Forces and potentials from energy bounds for ¹A₁g, ³E₁u and ¹E₁u in H₈⁶⁺ (regular octagon, R = 1.25 bohr)

Two electrons move in the continuum around fixed nuclei: H(1), H(2), H(3), H(4), H(5), H(6), H(7) and H(8) go round a regular octagon of side R, where R = 1.25. In atomic units Ĥ = h₁ + h₂ + 1/r₁₂, with h = −∇²/2 − 1/r_H(1) − 1/r_H(2) − 1/r_H(3) − 1/r_H(4) − 1/r_H(5) − 1/r_H(6) − 1/r_H(7) − 1/r_H(8). Energies omit the nuclear repulsion, 8·1/1.25 + 8·1/2.31 + 8·1/3.018 + 4·1/3.266 ≈ 13.739. The point group is D8h, with H(1) at (1.63, 0, 0) and the others placed by symmetry. In each of the sectors ¹A₁g (totally symmetric), ³E₁u (transforming like x) and ¹E₁u, the levels are E₀ ≤ E₁ ≤ …, with each multiplet counted once. What does an enclosure of E₀ prove about the exact state?

Bounds are rounded outwards (lower ones and ρ down, upper ones up), and the factor 2λ + 2c − s is rounded up. Relative widths come from the printed numbers.

Certified lower bounds on the levels of h include −4.369 (1a₁g), −3.895 (1e₁u), −3.178 (1e₂g) and −2.752 (2a₁g). Their sums bound the levels of Ĥ, as the repulsion is positive. Bazley's projection, 1/r₁₂ ≥ (Q r₁₂ Q)⁻¹ with Q spanned by the pairs of 32 orbitals, restores part of it:

sector | some low configurations without repulsion | Bazley's E₀ ≥ | Bazley's E₁ ≥
¹A₁g | (1a₁g)² −8.738, (1e₁u)² −7.790, 1a₁g 2a₁g −7.121 | −8.178 | −7.181
³E₁u | 1a₁g 1e₁u −8.264, 1e₁u 1e₂g −7.073, 1e₁u 2a₁g −6.647 | −7.850 | −6.613
¹E₁u | 1a₁g 1e₁u −8.264, 1e₁u 1e₂g −7.073, 1e₁u 2a₁g −6.647 | −7.605 | −6.540

A normalized ψ of K correlated Gaussians has λ = ⟨Ĥ⟩ and r = (Ĥ − λ)ψ. Even with half its kinetic energy, h is certified to stay above −5.3. So with T the electrons' kinetic energy and any s > 0, Ĥ + c ≥ (T + s)/2 for c = 10.6 + s/2. Given ρ ≤ E₁ and μ ≥ ⟨r|(Ĥ + c)⁻¹|r⟩, the weighted Temple inequality bounds λ − E₀ by ε = μ(ρ + c)/(ρ − λ). Where Bazley's bound on E₀ is closer, ε is the distance to that. The part χ of ψ orthogonal to the exact state lies above ρ and has ⟨χ|Ĥ − E₀|χ⟩ ≤ ε, so ‖χ‖² ≤ b = ε/(ρ − λ) and ⟨χ|T|χ⟩ ≤ τ = 2ε + (2λ + 2c − s)b. By hydrogen's inequality ⟨χ|1/r|χ⟩ ≤ ‖χ‖‖∇χ‖, its 1/r₁₂ is at most √(bτ), and its Σ1/r over both electrons twice that. For an operator A ≥ 0, √⟨A⟩ obeys the triangle inequality, so the exact mean lies between the two values (√⟨ψ|A|ψ⟩ ± √⟨χ|A|χ⟩)², once the larger is divided by 1 − b. Each step is rounded outwards, with μ covering the rounding of λ, and each ± has one more unit in its last digit for the rounding of the root before it. Each Σ1/r is averaged over equivalent centres.

¹A₁g has ρ = −7.181, s = 1 and c = 11.1. Some smaller bases give:

K | λ | μ | ε | b | τ | √(T in ψ) ± √τ | exact T
8 | −8.1601 | 0.00821 | 0.0179 | 0.0183 | 0.126 | 1.236 ± 0.356 | [0.7, 2.6]
16 | −8.16265 | 0.00153 | 0.00611 | 0.00623 | 0.0427 | 1.237 ± 0.208 | [1.0, 2.2]
32 | −8.16313 | 0.000254 | 0.00102 | 0.00104 | 0.00712 | 1.2374 ± 0.0845 | [1.32, 1.75]

At K = 64 (99 s), λ = −8.1632157 and μ = 2.27×10⁻⁵. Rounding up, ε = 0.0000906, b = 0.0000906/0.9822157 = 9.23×10⁻⁵, τ = 2·0.0000906 + 4.88·9.23×10⁻⁵ = 0.000632 and √(bτ) = 0.000242.

A | mean in ψ | its root ± √(bound in χ) | exact mean | relative width
T | 1.53142 | 1.2375 ± 0.0253 | [1.46, 1.60] | 9.1%
1/r₁₂ | 0.50949 | 0.7138 ± 0.0157 | [0.487, 0.533] | 9.0%
Σ1/r_H(1) | 1.27552 | 1.1294 ± 0.0221 | [1.226, 1.327] | 7.9%

³E₁u has ρ = −6.613, s = 2 and c = 11.6. Some smaller bases give:

K | λ | μ | ε | b | τ | √(T in ψ) ± √τ | exact T
8 | −7.8391 | 0.00860 | 0.0109 | 0.00889 | 0.0710 | 1.405 ± 0.268 | [1.2, 2.9]
16 | −7.8416 | 0.00255 | 0.0084 | 0.00684 | 0.0546 | 1.406 ± 0.235 | [1.3, 2.8]
32 | −7.84255 | 0.000348 | 0.00142 | 0.00116 | 0.00925 | 1.4069 ± 0.0963 | [1.71, 2.27]

At K = 64 (68 s), λ = −7.842674 and μ = 4.46×10⁻⁵. Rounding up, ε = 0.000181, b = 0.000181/1.229674 = 0.000148, τ = 2·0.000181 + 5.52·0.000148 = 0.00118 and √(bτ) = 0.000418.

A | mean in ψ | its root ± √(bound in χ) | exact mean | relative width
T | 1.97961 | 1.4070 ± 0.0345 | [1.88, 2.08] | 10%
1/r₁₂ | 0.40503 | 0.6364 ± 0.0206 | [0.379, 0.432] | 13%
Σ1/r_H(1) | 1.27841 | 1.1307 ± 0.0291 | [1.21, 1.35] | 11%

¹E₁u has ρ = −6.54, s = 2 and c = 11.6. Some smaller bases give:

K | λ | μ | ε | b | τ | √(T in ψ) ± √τ | exact T
8 | −7.5696 | 0.0133 | 0.0354 | 0.0344 | 0.280 | 1.388 ± 0.531 | [0.7, 3.9]
16 | −7.5741 | 0.00325 | 0.0160 | 0.0155 | 0.126 | 1.390 ± 0.356 | [1.0, 3.1]
32 | −7.57531 | 0.000655 | 0.00321 | 0.00311 | 0.0253 | 1.390 ± 0.161 | [1.51, 2.42]

At K = 64 (63 s), λ = −7.575531 and μ = 9.42×10⁻⁵. Rounding up, ε = 0.000461, b = 0.000461/1.035531 = 0.000446, τ = 2·0.000461 + 6.05·0.000446 = 0.00363 and √(bτ) = 0.00128.

A | mean in ψ | its root ± √(bound in χ) | exact mean | relative width
T | 1.93220 | 1.3900 ± 0.0604 | [1.76, 2.11] | 18%
1/r₁₂ | 0.60790 | 0.7797 ± 0.0359 | [0.55, 0.67] | 20%
Σ1/r_H(1) | 1.26445 | 1.1245 ± 0.0507 | [1.15, 1.39] | 19%

The total energy E is E₀ ∈ [λ − ε, λ] plus the centres' own [13.7392, 13.7393]. The virial theorem gives the force on a uniform stretch, −R dE/dR = E + ⟨T⟩:

state | E | E + ⟨T⟩ | dE/dR | the frame tends to
¹A₁g | [5.5758, 5.5761] | [7.0358, 7.1761] | [−5.75, −5.62] | expand
³E₁u | [5.8963, 5.8967] | [7.7763, 7.9767] | [−6.39, −6.22] | expand
¹E₁u | [6.1632, 6.1638] | [7.9232, 8.2738] | [−6.62, −6.33] | expand

The exact means are ordered (with overlapping ones in braces) as follows.
T: ¹A₁g < {¹E₁u, ³E₁u}
1/r₁₂: ³E₁u < ¹A₁g < ¹E₁u
Σ1/r_H(1): {¹E₁u, ³E₁u, ¹A₁g}